Four bosons around a charge 6 in a plasma of screening length 5/6

In atomic units and in the continuum, four bosons around a fixed nucleus have H = Σ (pᵢ²/2 − 6y(rᵢ)) + Σ y(rᵢⱼ), with y = e^(−1.2r)/r and six pairs. Bound the lowest energy E.

Final and intermediate bounds are rounded outwards (lower ones down, upper ones up). Gaps come from the printed bounds.

1. Hulthén's potential. The s levels of Hulthén's −6δ/(e^(δr) − 1) are −(6/k − kδ/2)₊²/2, for k = 1, 2, …. The same formula with k > ℓ bounds the others, as lowering the centrifugal 1/r² to δ²/(4 sinh²(δr/2)) keeps it solvable. With δ = 1.2 that potential lies below −6y, so without repulsion E ≥ −4·5.4²/2 = −58.32.
δ = 2.4 fits better: with x = 1.2r, y exceeds δ/(e^(δr) − 1) by 1.2e^(−x)(1/x − 1/sinh x) ≤ 1.2x·e^(−x)/6 < 1.2/16. That costs at most 0.45 a particle, and E ≥ −4·(4.8²/2 + 0.45) = −47.88.

2. Bazley's projection. That potential's ground state is (e^(−4.8r) − e^(−7.2r))/r, at −11.52, and everything else lies at least 11.34 higher. In it
⟨e^(1.2r)⟩ = (1/8.4 − 2/10.8 + 1/13.2)/(1/9.6 − 2/12 + 1/14.4) ≤ 1.386,
⟨r·e^(1.2r)⟩ = (1/8.4² − 2/10.8² + 1/13.2²)/(1/9.6 − 2/12 + 1/14.4) ≤ 0.3982.
As 1/y(r₁₂) ≤ (r₁ + r₂)e^(1.2(r₁ + r₂)), Cauchy–Schwarz makes y(r₁₂) at least 1/(2·1.386·0.3982) ≥ 0.9059 times the projector on two such orbitals. With n particles in the orbital, the extra energy is at least 6·0.9059 (n = 4), 3·0.9059 + 11.34 (n = 3), 0.9059 + 2·11.34 (n = 2), 3·11.34 (n = 1) or 4·11.34 (n = 0). So E ≥ −47.88 + 6·0.9059 ≥ −42.45.

3. Trial states. In e^(−6r), ⟨y(r)⟩ = 4·6³/13.2² ≥ 4.95867. The distance u = r₁₂ has the density (108u² + 1296u³ + 5184u⁴)e^(−12u), so ⟨y(r₁₂)⟩ = 6³/(2·13.2²) + 2·6⁴/13.2³ + 4·6⁵/13.2⁴ ≤ 2.7714. Hence E ≤ 4·(6²/2 − 6·4.95867) + 6·2.7714 ≤ −30.37.
In e^(−5r), ⟨y(r)⟩ = 4·5³/11.2² ≥ 3.98596 and ⟨y(r₁₂)⟩ = 5³/(2·11.2²) + 2·5⁴/11.2³ + 4·5⁵/11.2⁴ ≤ 2.1824. Hence E ≤ 4·(5²/2 − 6·3.98596) + 6·2.1824 ≤ −32.56.

Result: −42.45 ≤ E ≤ −32.56. Relative to the trial state's total binding, 32.56, the gaps are 79.1% (δ = 1.2), 47.1% (δ = 2.4) and 30.4% (Bazley). With one particle fewer the energy is at least −3·(11.52 + 0.45) + 3·0.9059 ≥ −33.20, which doesn't prove that the last one is bound.

Second case. Four bosons around a fixed nucleus have H = Σ (pᵢ²/2 − 6y(rᵢ)) + Σ y(rᵢⱼ), with y = e^(−2.1r)/r and six pairs.

1. Hulthén's potential. With δ = 2.1 that potential lies below −6y, so without repulsion E ≥ −4·4.95²/2 ≥ −49.01.
δ = 4.2 fits better: with x = 2.1r, y exceeds δ/(e^(δr) − 1) by 2.1e^(−x)(1/x − 1/sinh x) ≤ 2.1x·e^(−x)/6 < 2.1/16. That costs at most 0.788 a particle, and E ≥ −4·(3.9²/2 + 0.788) ≥ −33.58.

2. Bazley's projection. That potential's ground state is (e^(−3.9r) − e^(−8.1r))/r, at −7.605, and everything else lies at least 7.605 higher. In it
⟨e^(2.1r)⟩ = (1/5.7 − 2/9.9 + 1/14.1)/(1/7.8 − 2/12 + 1/16.2) ≤ 1.906,
⟨r·e^(2.1r)⟩ = (1/5.7² − 2/9.9² + 1/14.1²)/(1/7.8 − 2/12 + 1/16.2) ≤ 0.6620.
As 1/y(r₁₂) ≤ (r₁ + r₂)e^(2.1(r₁ + r₂)), Cauchy–Schwarz makes y(r₁₂) at least 1/(2·1.906·0.6620) ≥ 0.3962 times the projector on two such orbitals. With n particles in the orbital, the extra energy is at least 6·0.3962 (n = 4), 3·0.3962 + 7.605 (n = 3), 0.3962 + 2·7.605 (n = 2), 3·7.605 (n = 1) or 4·7.605 (n = 0). So E ≥ −33.58 + 6·0.3962 ≥ −31.21.

3. Trial states. In e^(−6r), ⟨y(r)⟩ = 4·6³/14.1² ≥ 4.34585. The distance u = r₁₂ has the density (108u² + 1296u³ + 5184u⁴)e^(−12u), so ⟨y(r₁₂)⟩ = 6³/(2·14.1²) + 2·6⁴/14.1³ + 4·6⁵/14.1⁴ ≤ 2.2549. Hence E ≤ 4·(6²/2 − 6·4.34585) + 6·2.2549 ≤ −18.77.
In e^(−4.7r), ⟨y(r)⟩ = 4·4.7³/11.5² ≥ 3.14020 and ⟨y(r₁₂)⟩ = 4.7³/(2·11.5²) + 2·4.7⁴/11.5³ + 4·4.7⁵/11.5⁴ ≤ 1.5588. Hence E ≤ 4·(4.7²/2 − 6·3.14020) + 6·1.5588 ≤ −21.83.

Result: −31.21 ≤ E ≤ −21.83. Relative to the trial state's total binding, 21.83, the gaps are 125% (δ = 2.1), 53.8% (δ = 4.2) and 43.0% (Bazley). With one particle fewer the energy is at least −3·(7.605 + 0.788) + 3·0.3962 ≥ −24.00, which doesn't prove that the last one is bound.

Third case. Four bosons around a fixed nucleus have H = Σ (pᵢ²/2 − 6y(rᵢ)) + Σ y(rᵢⱼ), with y = e^(−3r)/r and six pairs.

1. Hulthén's potential. With δ = 3 that potential lies below −6y, so without repulsion E ≥ −4·4.5²/2 = −40.5.
δ = 6 fits better: with x = 3r, y exceeds δ/(e^(δr) − 1) by 3e^(−x)(1/x − 1/sinh x) ≤ 3x·e^(−x)/6 < 3/16. That costs at most 1.125 a particle, and E ≥ −4·(3²/2 + 1.125) = −22.5.

2. Bazley's projection. That potential's ground state is (e^(−3r) − e^(−9r))/r, at −4.5, and everything else lies at least 4.5 higher. In it
⟨e^(3r)⟩ = (1/3 − 2/9 + 1/15)/(1/6 − 2/12 + 1/18) = 3.2,
⟨r·e^(3r)⟩ = (1/3² − 2/9² + 1/15²)/(1/6 − 2/12 + 1/18) ≤ 1.636.
As 1/y(r₁₂) ≤ (r₁ + r₂)e^(3(r₁ + r₂)), Cauchy–Schwarz makes y(r₁₂) at least 1/(2·3.2·1.636) ≥ 0.09550 times the projector on two such orbitals. With n particles in the orbital, the extra energy is at least 6·0.09550 (n = 4), 3·0.09550 + 4.5 (n = 3), 0.09550 + 2·4.5 (n = 2), 3·4.5 (n = 1) or 4·4.5 (n = 0). So E ≥ −22.5 + 6·0.09550 ≥ −21.93.

3. Trial states. In e^(−6r), ⟨y(r)⟩ = 4·6³/15² = 3.84. The distance u = r₁₂ has the density (108u² + 1296u³ + 5184u⁴)e^(−12u), so ⟨y(r₁₂)⟩ = 6³/(2·15²) + 2·6⁴/15³ + 4·6⁵/15⁴ = 1.8624. Hence E ≤ 4·(6²/2 − 6·3.84) + 6·1.8624 ≤ −8.98.
In e^(−4.4r), ⟨y(r)⟩ = 4·4.4³/11.8² ≥ 2.44711 and ⟨y(r₁₂)⟩ = 4.4³/(2·11.8²) + 2·4.4⁴/11.8³ + 4·4.4⁵/11.8⁴ ≤ 1.1024. Hence E ≤ 4·(4.4²/2 − 6·2.44711) + 6·1.1024 ≤ −13.39.

Result: −21.93 ≤ E ≤ −13.39. Relative to the trial state's total binding, 13.39, the gaps are 202% (δ = 3), 68.0% (δ = 6) and 63.8% (Bazley). With one particle fewer the energy is at least −3·(4.5 + 1.125) + 3·0.09550 ≥ −16.59, which doesn't prove that the last one is bound.